Ground-state bootstrap of a soft mode with three components

On the whole of ℝ³, with ħ = 1, H = ½(p_x² + p_y² + p_z²) + V and
  V = −0.5(x² + y² + z²) + (x² + y² + z²)² + 0.25(x²y² + x²z² + y²z²) + 0.25(x² + y² + z²)³ + 0.5(x + y + z) + 2xyz.
Bound the ground energy E₀ on both sides.

Bounds, including derived ones, are rounded outwards (lower ones down, upper ones up). Widths, growth factors and percentages come from the printed numbers, and keep two significant digits.

Expanded, V = 0.25x⁶ + 0.75x⁴y² + 0.75x⁴z² + 0.75x²y⁴ + 1.5x²y²z² + 0.75x²z⁴ + 0.25y⁶ + 0.75y⁴z² + 0.75y²z⁴ + 0.25z⁶ + x⁴ + 2.25x²y² + 2.25x²z² + y⁴ + 2.25y²z² + z⁴ + 2xyz − 0.5x² − 0.5y² − 0.5z² + 0.5x + 0.5y + 0.5z. The ground state is invariant under (y, z) → (z, y) and (x, y) → (y, x). The partial derivatives of V are
  V_x = 1.5x⁵ + 3x³y² + 3x³z² + 1.5xy⁴ + 3xy²z² + 1.5xz⁴ + 4x³ + 4.5xy² + 4.5xz² + 2yz − x + 0.5
  V_y = 1.5x⁴y + 3x²y³ + 3x²yz² + 1.5y⁵ + 3y³z² + 1.5yz⁴ + 4.5x²y + 4y³ + 4.5yz² + 2xz − y + 0.5
  V_z = 1.5x⁴z + 3x²y²z + 3x²z³ + 1.5y⁴z + 3y²z³ + 1.5z⁵ + 4.5x²z + 4.5y²z + 4z³ + 2xy − z + 0.5
Stationarity, ⟨[H, O]⟩ = 0, gives
  O = xp_x: ⟨p_x²⟩ = 1.5⟨x⁶⟩ + 3⟨x⁴y²⟩ + 3⟨x⁴z²⟩ + 1.5⟨x²y⁴⟩ + 3⟨x²y²z²⟩ + 1.5⟨x²z⁴⟩ + 4⟨x⁴⟩ + 4.5⟨x²y²⟩ + 4.5⟨x²z²⟩ + 2⟨xyz⟩ − ⟨x²⟩ + 0.5⟨x⟩
  O = p_x: 1.5⟨x⁵⟩ + 3⟨x³y²⟩ + 3⟨x³z²⟩ + 1.5⟨xy⁴⟩ + 3⟨xy²z²⟩ + 1.5⟨xz⁴⟩ + 4⟨x³⟩ + 4.5⟨xy²⟩ + 4.5⟨xz²⟩ + 2⟨yz⟩ − ⟨x⟩ + 0.5 = 0
So E₀ = ⟨ε⟩, with ε = x⁶ + 3x⁴y² + 3x⁴z² + 3x²y⁴ + 6x²y²z² + 3x²z⁴ + y⁶ + 3y⁴z² + 3y²z⁴ + z⁶ + 3x⁴ + 6.75x²y² + 6.75x²z² + 3y⁴ + 6.75y²z² + 3z⁴ + 5xyz − x² − y² − z² + 0.75x + 0.75y + 0.75z.

Every state has ⟨O†O⟩ ≥ 0, and the ground state also has ⟨O†[H, O]⟩ ≥ 0, as O cannot lower its energy.

Give weight 1 to x, y and z and weight 3 to each momentum. Both conditions, for all O up to a total weight, and stationarity, for products of two such O, form a semidefinite program in the moments. Its least and greatest ⟨H⟩ bound E₀, and its duals are checked exactly. The width between the bounds is relative to the zero-point energy, E₀ − min V ≈ 2.97.

constraints | free moments | lower | upper | width | seconds
⟨V⟩ with position moments only | 22 | −0.7064 | none | — | 0.04
weight 3, without ⟨O†[H, O]⟩ ≥ 0 | 21 | 2.220 | none | — | 0.06
weight 3 (23 operators) | 28 | 2.220 | 2.85 | 0.21 | 0.1
weight 4 (47 operators) | 62 | 2.2562 | 2.2619 | 0.0019 | 0.8
weight 5 (86 operators) | 114 | 2.258893 | 2.259068 | 5.9×10⁻⁵ | 4
weight 6 (150 operators) | 183 | 2.25899053 | 2.2589940 | 1.2×10⁻⁶ | 34

Trial states give E₀ ≤ 2.295 (Hartree product) and E₀ ≤ 2.25899153 (24 oscillator states a variable). The bootstrap's upper bound passes the first at weight 4.

With constraints left out at weight 4, each bound's distance from the opposite end of the best interval, [2.25899053, 2.25899153], grows by the factor in brackets:

restriction | lower | upper
momenta appear in no product | 2.2504 (×3.1) | 2.72 (×160)
no O above weight 3 mixes variables | 2.238 (×7.5) | 2.64 (×130)
no O above weight 3 mixes three variables | 2.2545 (×1.6) | 2.2642 (×1.8)
⟨O†O⟩ only without momenta | 0.44 (×650) | 2.99 (×250)
⟨O†[H, O]⟩ ≥ 0 only to weight 3, stationarity kept | 2.2549 (×1.5) | 2.2626 (×1.2)

The same constraints bound other means. The further columns are uncertified.

mean of | certified at weight 4 | a loose optimum at weight 3, without ⟨O†[H, O]⟩ ≥ 0 | Hartree product state
x | [−0.1016, −0.0987] | −0.090 | −0.096
x² | [0.2268, 0.2294] | 0.24 | 0.22
xy | [0.0100, 0.0117] | 0.0063 | 0.0092
x⁴ | [0.1401, 0.1449] | 0.15 | 0.13
p_x² | [1.1818, 1.1866] | 1.18 | 1.20

O = y − z + 0.13xy − 0.13xz + 0.05y² − 0.05z² − 0.1x²y + 0.1x²z + 0.01xy² − 0.01xz² has zero mean, ⟨O[H, O]⟩ ≤ 0.9252 and ⟨O²⟩ ≥ 0.4015, so E₁ − E₀ ≤ 2.305 (diagonalization gives 2.234). A Gaussian with variances 0.21, 0.21 and 0.21, centred at (−0.09, −0.09, −0.09), gives E₀ ≤ 2.3428, above the best upper bound by 2.8% of the zero-point energy. The harmonic approximation min V + ½Σω, with min V ≈ −0.7064 and ω ≈ 1.644, 1.644, 2.702, gives 2.2886, which is provably too high.